Weighted clusters for a Kitaev–Γ-type model on the star lattice, K = (1, 1), Γ = 0.2

Spins 1/2 with Pauli matrices σ = (X, Y, Z) sit on the infinite star lattice (3.12²). Its 2D cell has 18 sites (A1 to A18), and A16(1,−1) is A16 shifted by (1,−1) cells. Each cell's 27 bonds form two symmetry classes:
class 1, K₁ = 1: x-bonds A1–A10, A3–A4, A7–A12, A9–A13, A11–A17, A14–A16; y-bonds A1–A2, A3–A5, A6–A12, A8–A9, A11–A18, A14–A15; z-bonds A2–A10, A4–A5, A6–A7, A8–A13, A15–A16, A17–A18 (making triangles)
class 2, K₂ = 1: x-bonds A2–A6, A5–A8, A15–A18; y-bonds A4–A16(1,−1), A7–A13(0,1), A10–A17(1,0); z-bonds A1–A3, A9–A11, A12–A14 (making dimers)
H = Σ K σᵞᵢσᵞⱼ + Γ Σ (σᵅᵢσᵝⱼ + σᵝᵢσᵅⱼ) counts each bond once, with Γ = 0.2. Here γ is the bond's own axis, and α and β are the other two. Bound the ground-state energy per site, e.

Bounds are rounded outwards (lower ones down, upper ones up), and a tiny safety margin can shift even round values. Unless stated otherwise, gaps and percentages come from the printed numbers.

Let k₁, k₂ be the means of ⟨σᵞσᵞ⟩ over each class and g₁, g₂ those of ⟨σᵅσᵝ + σᵝσᵅ⟩ over each class. Then e = k₁ + 0.5 k₂ + 0.2 g₁ + 0.1 g₂. A symmetry that permutes the bonds' axes permutes X, Y and Z with them, by a rotation that includes time reversal if the permutation is odd. One bond is diagonal in Bell states, with levels −1, −1, 0.6, 1.4. Term by term, e ≥ −(3/2) × 1 = −1.5000.

Any state bounds e from above. These repeat a unit along the given cell vectors, perhaps with commuting or disjoint gates on top, so that interval arithmetic can evaluate them on the infinite lattice.
optimized unit | repeated by | e ≤
18 unentangled spins | (1,0) (0,1) | −0.7 + 10⁻⁶
18 spins with 27 commuting gates exp(−iθSᶻSᶻ), one a bond, in local axes | (1,0) (0,1) | −0.7952
one 12-site and one 6-site cluster | (1,0) (0,1) | −0.7771
one 12-site and one 6-site cluster joined by three 4-site and two 3-site gates | (1,0) (0,1) | −0.8084

For Anderson's cluster bound, spread one cell's total couplings, 18 for k₁, 9 for k₂, 3.6 for g₁ and 1.8 for g₂, over the matching terms in a cluster, to make an operator W. Averaged over its symmetry copies, ⟨W⟩ = 18e in the ground state, so e ≥ λ/18 for its lowest eigenvalue λ. The weights can be tuned, and other terms added with weights that cancel over equivalent places, since neither changes that average. These are five of 24 clusters tried with tuned weights, each the best trade-off of bound and simplicity in its size range, except III, picked as a weaker contrast:
I, A1 with two of its three neighbours and two further sites: A1, A2, A10, A6, A17(1,0)
II, a class-1 triangle with its three neighbours: A1, A2, A10, A3, A6, A17(1,0)
III, a class-2 bond with its four neighbours: A2, A6, A1, A7, A10, A12
IV, A1 with its three neighbours and four further sites: A1, A3, A2, A10, A4, A5, A6, A17(1,0)
V, a class-2 bond with its four neighbours and four further sites: A2, A6, A1, A7, A10, A12, A3, A14, A13(0,1), A17(1,0)

The table has certified lower bounds on e, with the number of free weights in brackets. The gap is from a row's best bound to the best trial state's energy, relative to that energy's magnitude, 0.8084.
cluster | sites | bonds by class | equal weights | tuned weights | added pair terms | added four-site terms | gap | seconds
I | 5 | 3+2 | −0.8939 | −0.8829 (2) | −0.8713 (24) | −0.8687 (63) | 7.5% | 0.5
II | 6 | 3+3 | −0.8687 | none free | −0.8687 (1) | none free | 7.5% | 0.1
III | 6 | 6+1 | −0.9577 | −0.8941 (2) | −0.8814 (10) | none free | 9.0% | 0.3
IV | 8 | 6+3 | −0.9042 | −0.8535 (8) | −0.8403 (80) | not run | 3.9% | 7
V | 10 | 6+5 | −0.8578 | −0.8416 (4) | −0.8330 (47) | not run | 3.0% | 10
On V, tuned weights close 33% of the gap from −0.8578 and added pair terms 17%. The 5 sites of I beat the 6 of III by 0.0127.

Number the sites of V from 1 to 10. Each row's terms share its weight evenly.
for | terms | equal weight | mean in a ground state of that W | tuned weight
k₁ | 1–3, 1–5, 2–4, 2–6 | 12 | −0.538 | 12.7
k₁ | 3–5, 4–6 | 6 | −0.415 | 5.3
k₂ | 1–2 | 1.8 | −0.339 | 4.2
k₂ | 3–7, 4–9, 5–10, 6–8 | 7.2 | −0.642 | 4.8
g₁ | 1–3, 1–5, 2–4, 2–6 | 2.4 | −0.158 | 2.4
g₁ | 3–5, 4–6 | 1.2 | −0.362 | 1.2
g₂ | 1–2 | 0.36 | −0.415 | 0.7
g₂ | 3–7, 4–9, 5–10, 6–8 | 1.44 | −0.205 | 1.1
Equal weights let k₂ be −0.642 on 3–7 but −0.339 on the equivalent 1–2. Tuning gives these two terms the weights 1.2 and 4.2, and both means become −0.550 in a mixture of the tuned W's lowest states. With these rounded weights, interval Cholesky factorization proves W ≥ −15.1503, so e ≥ −0.8417. The table's −0.8416 comes from a separate certificate, with the weights tuned to seven decimals.

That optimum still tells apart operators that the lattice makes equivalent. Added terms equalize the sets (a), (b) and (c) in turn, each the best of up to four tried, using five of the 43 further free weights.
set | added terms | mean just before its turn | weight
(a) | X₁Y₅, X₁Z₃, X₂Y₄, X₂Z₆ | −0.112 | −0.28
(a) | Y₄Z₆, Z₃Y₅ | 0.124 | 0.28
(b) | Y₁Y₆, Y₂Y₃, Z₁Z₄, Z₂Z₅ | −0.374 | 0.89
(b) | Y₁Y₇, Y₂Y₈, Z₁Z₁₀, Z₂Z₉ | −0.408 | −0.06
(b) | X₃X₁₀, X₄X₈, X₆X₉, X₅X₇ | −0.446 | −0.83
(c) | Y₁Y₂, Z₁Z₂ | 0.649 | 0.43
(c) | X₃X₇, X₄X₉, X₅X₁₀, X₆X₈ | 0.585 | −0.7
(c) | Y₃Y₇, Y₆Y₈, Z₄Z₉, Z₅Z₁₀ | 0.613 | 0.27
The eight earlier weights are now 12.92, 5.08, 4.91, 4.09, 2.92, 0.68, 0.98, 0.82. With this rounding, W ≥ −15.0893, so e ≥ −0.8383, a gain of 0.0034. With unrounded weights, the three steps bring 54%, 11% and 35% of the gain. The table's −0.8330 comes from a separate certificate, with all 47 free weights tuned to seven decimals.

The best lower bound is the table's entry for V with added pair terms, whose certificate isn't printed. So −0.8330 ≤ e ≤ −0.8084, which is 0.1084 to 0.1330 below the unentangled state's −0.7.
uncertified mean | optimum of cluster V | best trial state | difference × coefficient in e
k₁ | −0.5013 | −0.5057 | −0.0044
k₂ | −0.5089 | −0.3748 | 0.0671
g₁ | −0.2265 | −0.3068 | −0.0161
g₂ | −0.3189 | −0.5397 | −0.0221
The last column adds up to 0.0245, which differs from cluster V's gap of 0.0246 owing to rounding.

Retuning cluster IV, without added terms, at other values of Γ gives these bounds, beside its uncertified means:
Γ | e ≥ | k₁ | k₂ | g₁ | g₂
−0.4 | −0.9759 | −0.27 | −0.86 | 0.64 | 0.09
−0.2 | −0.8609 | −0.41 | −0.73 | 0.37 | 0.13
0 | −0.8078 | −0.51 | −0.60 | 0.002 | −0.01
0.4 | −0.9633 | −0.50 | −0.37 | −0.40 | −0.59
0.6 | −1.1219 | −0.51 | −0.18 | −0.46 | −0.81
1 | −1.5001 | −0.50 | 0.00 | −0.50 | −1.00
Used as a trial state at another Γ, the original ground state has energy e + (g₁ + 0.5 g₂)(Γ − 0.2), which can't be below that row's bound. Since e ≤ −0.8084, Γ = 0.4 gives g₁ + 0.5 g₂ ≥ (−0.9633 + 0.8084)/0.2 ≥ −0.775 and Γ = 0 gives g₁ + 0.5 g₂ ≤ (−0.8078 + 0.8084)/(−0.2) ≤ −0.003.